Weighted clusters for the SU(3) Heisenberg model on a five-coordinated hexagonal net, J = (1, 1, 1)

SU(3) spins, each with three colours, sit on an infinite five-coordinated hexagonal net. Its 3D cell has six sites (A1 to A6), and A2(−1,0,0) is A2 shifted by (−1,0,0) cells. Each cell's 15 bonds form three symmetry classes:
class 1, J₁ = 1: A1–A2(−1,0,0), A1–A3(0,1,−1), A2–A3(1,1,0), A4–A5(1,0,0), A4–A6(0,−1,−1), A5–A6(−1,−1,0) (making chains)
class 2, J₂ = 1: A1–A2, A1–A3(0,0,−1), A2–A3, A4–A5, A4–A6(0,0,−1), A5–A6 (making chains)
class 3, J₃ = 1: A1–A4, A2–A5, A3–A6 (making dimers)
H = Σ J Pᵢⱼ counts each bond once. Pᵢⱼ swaps two sites' colours. Bound the ground-state energy per site, e.

Bounds are rounded outwards (lower ones down, upper ones up), and a tiny safety margin can shift even round values. Gaps and percentages come from the printed numbers.

Let p₁, p₂, p₃ be the means of ⟨P⟩ over each class. Then e = p₁ + p₂ + 0.5 p₃. The contents of Young diagrams with at most three rows show 2p₁ + 2p₂ + p₃ ≥ −2 on a five-arm star (A1, A2, A4, A2(−1,0,0), A3(0,0,−1), A3(0,1,−1)). Multiplying by 0.5 gives e ≥ −1.0000.

Any state bounds e from above. These repeat a unit along the given cell vectors, perhaps with commuting or disjoint gates on top, so that interval arithmetic can evaluate them on the infinite lattice.
optimized unit | repeated by | e ≤
six unentangled spins | (1,0,0) (0,1,0) (0,0,1) | 10⁻⁶
one 10-site and one 8-site cluster | (1,2,−1) (1,0,0) (0,1,1) | −0.3344
one 10-site and one 8-site cluster joined by six 3-site gates | (1,2,−1) (1,0,0) (0,1,1) | −0.4597

For Anderson's cluster bound, spread one cell's total couplings, 6 for p₁, 6 for p₂ and 3 for p₃, over the matching terms in a cluster, to make an operator W. Averaged over its symmetry copies, ⟨W⟩ = 6e in the ground state, so e ≥ λ/6 for its lowest eigenvalue λ. The weights can be tuned, and other terms added with weights that cancel over equivalent places, since neither changes that average. These are four of 20 clusters tried with tuned weights, each the best trade-off of bound and simplicity in its size range, except II, picked as a weaker contrast:
I, A1 with its five neighbours and two further sites: A1, A4, A2, A3(0,0,−1), A2(−1,0,0), A3(0,1,−1), A5, A6(0,0,−1)
II, a hexagon with two of its 16 neighbours: A1, A2, A5, A4(−1,0,0), A1(−1,0,0), A2(−1,0,0), A4, A5(−1,0,0)
III, a class-3 bond with its eight neighbours: A1, A4, A2, A5, A3(0,0,−1), A6(0,0,−1), A2(−1,0,0), A5(1,0,0), A3(0,1,−1), A6(0,−1,−1)
IV, a class-3 bond with its eight neighbours and one further site: A1, A4, A2, A5, A6(0,0,−1), A3(0,0,−1), A3(0,1,−1), A6(0,−1,−1), A2(−1,0,0), A5(1,0,0), A1(0,−1,0)

The table has certified lower bounds on e, with the number of free weights in brackets. The gap is from a row's best bound to the best trial state's energy, relative to 1.2930, that state's depth below the infinite-temperature energy 5/6.
cluster | sites | bonds by class | equal weights | tuned weights | added pair terms | added three-site terms | gap | seconds
I | 8 | 2+4+3 | −1.4848 | −1.0001 (2) | −1.0001 (4) | −0.9997 (11) | 42% | 0.6
II | 8 | 2+4+4 | −1.5525 | none free | −1.5190 (1) | −1.5178 (2) | 82% | 0.3
III | 10 | 4+4+3 | −1.2232 | −0.9984 (1) | none free | not run | 42% | 1
IV | 11 | 5+4+3 | −1.2429 | −0.9965 (9) | −0.9891 (37) | not run | 41% | 22
On IV, tuned weights close 31% of the gap from −1.2429 and added pair terms 0.94%.

Number the sites of I from 1 to 8. Each row's terms share its weight evenly.
for | terms | equal weight | mean in a ground state of that W | tuned weight
p₁ | 1–5, 1–6 | 6 | −0.938 | 6
p₂ | 1–3, 1–4 | 3 | 0.078 | 6
p₂ | 2–7, 2–8 | 3 | −0.710 | 0
p₃ | 1–2 | 1 | 0.277 | 3
p₃ | 3–7, 4–8 | 2 | −0.831 | 0
Equal weights let p₂ be −0.710 on 2–7 but 0.078 on the equivalent 1–3. Tuning gives these two terms the weights 0 and 3.0, and both means become −0.304 in a mixture of the tuned W's lowest states. For the Young diagrams [3,3,2], [4,2,2], [4,3,1], [5,2,1], [6,1,1], W's lowest levels are −6.0000, −6.0000, −6.0000, −6.0000, −6.0000, and no other sector goes below the least of them. With these rounded weights, interval Cholesky factorization proves W ≥ −6.0001, so e ≥ −1.0001.

The best lower bound is the table's entry for IV with added pair terms, whose certificate isn't printed. So −0.9891 ≤ e ≤ −0.4597, which is 0.4597 to 0.9891 below the unentangled state's 0.
uncertified mean | optimum of cluster IV | best trial state | difference × coefficient in e
p₁ | −0.5258 | −0.0893 | 0.4365
p₂ | −0.3542 | −0.2705 | 0.0837
p₃ | −0.2180 | −0.1997 | 0.0092
The last column adds up to 0.5294, which is cluster IV's gap.

Retuning cluster I, without added terms, at other values of J₃ gives these bounds, beside its uncertified means:
J₃ | e ≥ | p₁ | p₂ | p₃
0.25 | −0.9808 | −0.71 | −0.28 | 0.10
0.5 | −0.9746 | −0.70 | −0.27 | −0.002
0.75 | −0.9811 | −0.62 | −0.32 | −0.10
1.25 | −1.0731 | −0.44 | −0.24 | −0.62
1.5 | −1.1559 | −0.45 | −0.18 | −0.70
2 | −1.3477 | −0.47 | −0.06 | −0.83